Density-matrix conditions for a six-site cluster with eight bonds in the Hubbard model

The six sites have one orbital each, and the eight bonds are 1–2–3–4–5, 1–4, 1–5, 1–6 and 3–6. The Hamiltonian is H = −t Σ hᵢⱼ + U Σ nᵢ↑nᵢ↓, where hᵢⱼ = Σσ (c†ᵢσ cⱼσ + h.c.) hops along a bond. Here t = −1 and U = 4, so energies are in units of |t|.

We bound E₀, the lowest energy of this finite lattice model with six electrons and any spin, by minimizing ⟨H⟩ under conditions that every two-electron density matrix obeys. The dual solutions are verified in interval arithmetic.

Bounds are rounded outwards (lower ones down, upper ones up, after a tiny safety margin that can shift even round values). Gaps, gains and their percentages come from the printed numbers.

The one-electron levels are −2.454, −1.195, 0 (twice), 0.853 and 2.796, so six free electrons leave an open shell, with two in the two orbitals at 0. The best determinant found, which breaks spin symmetry with |n↑ − n↓| up to 0.85, gives E₀ ≤ −2.989 and a Lanczos vector of spin 0 over 400 determinants gives E₀ ≤ −3.582, a correlation energy of 0.593.

Averaged over spin rotations and the symmetry (2↔6), the one- and two-electron density matrices have 237 distinct entries, which fix ⟨H⟩ and are tied by ⟨Σnᵢ⟩ = 6 and ⟨c†c(Σnᵢ − 6)⟩ = 0. Condition D asks for ⟨A†A⟩ ≥ 0 for every combination A of products cc, which gives blocks of 21 singlet and 15 triplet pairs. Alone, it lets all 15 electron pairs take the ground state of two electrons with the one-body terms divided by 5. That energy is at least −0.7992 for a singlet and −0.7300 for a triplet, so E₀ ≥ 15×(−0.7992) = −11.9880. This puts 5.07 electrons in one orbital.

Q does the same for c†c†, and G for c†c less a constant, with 36 charge and 36 spin operators. T1 and T2 ask for ⟨A†A + AA†⟩ ≥ 0 with A made of ccc or of c†cc, in which three-electron terms cancel; T2 has 216 spin-½ and 90 spin-3/2 operators. Symmetry splits the blocks further.

conditions | largest block | seconds | E₀ ≥ | gap/correlation energy
DQ | 16 | 0.07 | −4.604 | 172%
DG | 26 | 0.1 | −3.988 | 68%
DQG | 26 | 0.2 | −3.925 | 58%
DQG + T1 | 45 | 0.3 | −3.704 | 21%
DQG + T2 terms within a bond | 41 | 0.2 | −3.923 | 58%
DQG + T2 terms on any two sites | 68 | 0.3 | −3.829 | 42%
DQG + T1 + T2 | 140 | 1.1 | −3.662 | 13%

The optima found violate the missing conditions by these lowest eigenvalues, for A with a unit vector of coefficients over distinct products of spin orbitals.

optimum | Q (singlet, triplet) | G (charge, spin) | T1 (spin ½, 3/2) | T2 (spin ½, 3/2)
D | −1.8, −1.8 | −2.8, −10 | −1.9, −1.9 | −10, −10
DQ | imposed | −0.38, −0.23 | −0.17, −0.091 | −0.39, −0.34
DG | −0.083, −0.00043 | imposed | −0.10, −0.034 | −0.16, −0.055
DQG | imposed | imposed | −0.059, −0.031 | −0.078, −0.054
DQG + T1 | imposed | imposed | imposed | −0.014, −0.024

A most violated T2 operator at the DQG optimum has 4%, 55% and 41% of its weight on one, two and three sites. Of the 0.263 that T1 and T2 gain together, T1 alone brings 84% and T2 within bonds 1%. Taking one block out of DQG lowers its unrounded bound by 0.223 for G's spin block, 0.069 for D's singlets, 0.064 for G's charge block and 0.063 for Q's singlets, and by under 0.001 for D's triplets or Q's triplets. Some of the uncertified optimal moments compare with the symmetry-averaged trial state's as follows.

moment | DQ | DQG | all five | trial state
⟨n₁⟩ | 1.018 | 1.015 | 1.000 | 0.977
⟨n₂⟩ | 0.976 | 0.980 | 0.978 | 0.972
⟨n₃⟩ | 0.983 | 0.981 | 0.995 | 1.020
⟨n₄⟩ | 1.028 | 1.020 | 1.022 | 1.028
⟨n₅⟩ | 1.019 | 1.023 | 1.027 | 1.030
⟨n₁↑n₁↓⟩ | 0.079 | 0.104 | 0.103 | 0.088
⟨n₂↑n₂↓⟩ | 0.041 | 0.058 | 0.062 | 0.064
⟨n₃↑n₃↓⟩ | 0.060 | 0.083 | 0.093 | 0.097
⟨n₄↑n₄↓⟩ | 0.081 | 0.096 | 0.109 | 0.118
⟨n₅↑n₅↓⟩ | 0.082 | 0.103 | 0.110 | 0.112
⟨h₁₂⟩ | −0.668 | −0.686 | −0.704 | −0.780
⟨h₁₄⟩ | −0.439 | −0.461 | −0.398 | −0.357
⟨h₁₅⟩ | −0.853 | −0.844 | −0.722 | −0.468
⟨h₂₃⟩ | −0.873 | −0.789 | −0.785 | −0.777
⟨h₃₄⟩ | −0.546 | −0.636 | −0.591 | −0.453
⟨S₁·S₂⟩ | −0.181 | −0.223 | −0.260 | −0.370
⟨S₁·S₄⟩ | −0.019 | −0.003 | 0.016 | 0.014
⟨S₁·S₅⟩ | −0.371 | −0.250 | −0.173 | −0.027
⟨S₂·S₃⟩ | −0.346 | −0.265 | −0.308 | −0.386
natural occupation 2 | 1.810 | 1.732 | 1.718 | 1.748
natural occupation 3 | 1.005 | 1.023 | 1.000 | 1.000
natural occupation 4 | 1.000 | 0.946 | 0.949 | 0.993
natural occupation 5 | 0.190 | 0.321 | 0.364 | 0.283

As U varies, the first three rungs give these lower bounds.

U | best determinant | trial spin | E₀ ≤ | DQ | DG | DQG | last gap/correlation energy
−4 | −15.140 | 0 | −15.837 | −60.001 | −16.064 | −16.023 | 27%
1 | −6.024 | 1 | −6.088 | −6.280 | −6.151 | −6.137 | 77%
2 | −4.791 | 1 | −5.039 | −5.570 | −5.245 | −5.211 | 69%
4 | −2.989 | 0 | −3.582 | −4.604 | −3.988 | −3.925 | 58%
8 | −1.676 | 0 | −2.176 | −3.489 | −2.637 | −2.563 | 77%
16 | −0.865 | 0 | −1.175 | −2.397 | −1.533 | −1.489 | 101%